A sum of squares for two coupled anharmonic coordinates

(a) A particle in two dimensions has H = −∇² + V with V = 4x²y² + y⁴ + 9x² (ħ²/2m = 1). E₀ is its lowest energy. Enclose E₀ between a sum of squares and a Gaussian.
(b) As in (a), with V = 4x²y² + 4y⁴ + 9x².
(c) As in (a), with V = 4x²y² + 9y⁴ + 9x².

Bounds are rounded outwards (lower ones down, upper ones up). Gaps and percentages come from the rounded numbers as printed.

(a) For any real vector field W, H = ΣAᵢ†Aᵢ + U with Aᵢ = ∂ᵢ + Wᵢ and U = V + div W − |W|². So E₀ ≥ min U.

W = (x, y) has div W = 2 and |W|² = x² + y², so
  U = 4x²y² + y⁴ + 8x² − y² + 2
    = (y² − 1/2)² + 4x²y² + 8x² + 7/4
and E₀ ≥ 7/4 = 1.75.

W = (3x, y) has div W = 4 and |W|² = 9x² + y², so
  U = 4x²y² + y⁴ − y² + 4
    = (y² − 1/2)² + 4x²y² + 15/4
and E₀ ≥ 15/4 = 3.75.

Upper bound. Let ψ² be Gaussian with variances (α, β) and mean 0, so that its kinetic energy is 1/(4α) + 1/(4β). Here ⟨V⟩ = 4αβ + 3β² + 9α. With α = 1/6 and β = 1/3, E₀ ≤ (3/2 + 3/4) + (2/9 + 1/3 + 3/2) = 155/36 < 4.306.

So 3.750 ≤ E₀ ≤ 4.306, a gap of 13% of the zero-point energy. Numerically (uncertified) E₀ ≈ 4.2740. On the same scale the lower bounds 1.750 and 3.750 miss it by 59% and 12%, and the upper by 0.75%.

(b) W = (2x, 2y) has div W = 4 and |W|² = 4x² + 4y², so
  U = 4x²y² + 4y⁴ + 5x² − 4y² + 4
    = 4(y² − 1/2)² + 4x²y² + 5x² + 3
and E₀ ≥ 3.

W = (3x, 3y/2) has div W = 9/2 and |W|² = 9x² + 9y²/4, so
  U = 4x²y² + 4y⁴ − 9y²/4 + 9/2
    = 4(y² − 9/32)² + 4x²y² + 1071/256
and E₀ ≥ 1071/256 > 4.18.

Upper bound. Here ⟨V⟩ = 4αβ + 12β² + 9α. With α = 3/20 and β = 1/5, E₀ ≤ (5/3 + 5/4) + (3/25 + 12/25 + 27/20) = 73/15 < 4.87.

So 4.18 ≤ E₀ ≤ 4.87, a gap of 14% of the zero-point energy. Numerically (uncertified) E₀ ≈ 4.826. On the same scale the lower bounds 3.00 and 4.18 miss it by 38% and 13%, and the upper by 0.91%.

(c) W = (5x/2, 5y/2) has div W = 5 and |W|² = 25x²/4 + 25y²/4, so
  U = 4x²y² + 9y⁴ + 11x²/4 − 25y²/4 + 5
    = 9(y² − 25/72)² + 4x²y² + 11x²/4 + 2255/576
and E₀ ≥ 2255/576 > 3.914.

W = (3x, 2y) has div W = 5 and |W|² = 9x² + 4y², so
  U = 4x²y² + 9y⁴ − 4y² + 5
    = 9(y² − 2/9)² + 4x²y² + 41/9
and E₀ ≥ 41/9 > 4.555.

Upper bound. Here ⟨V⟩ = 4αβ + 27β² + 9α. With α = 1/6 and β = 1/6, E₀ ≤ (3/2 + 3/2) + (1/9 + 3/4 + 3/2) = 193/36 < 5.362.

So 4.555 ≤ E₀ ≤ 5.362, a gap of 15% of the zero-point energy. Numerically (uncertified) E₀ ≈ 5.3165. On the same scale the lower bounds 3.914 and 4.555 miss it by 26% and 14%, and the upper by 0.86%.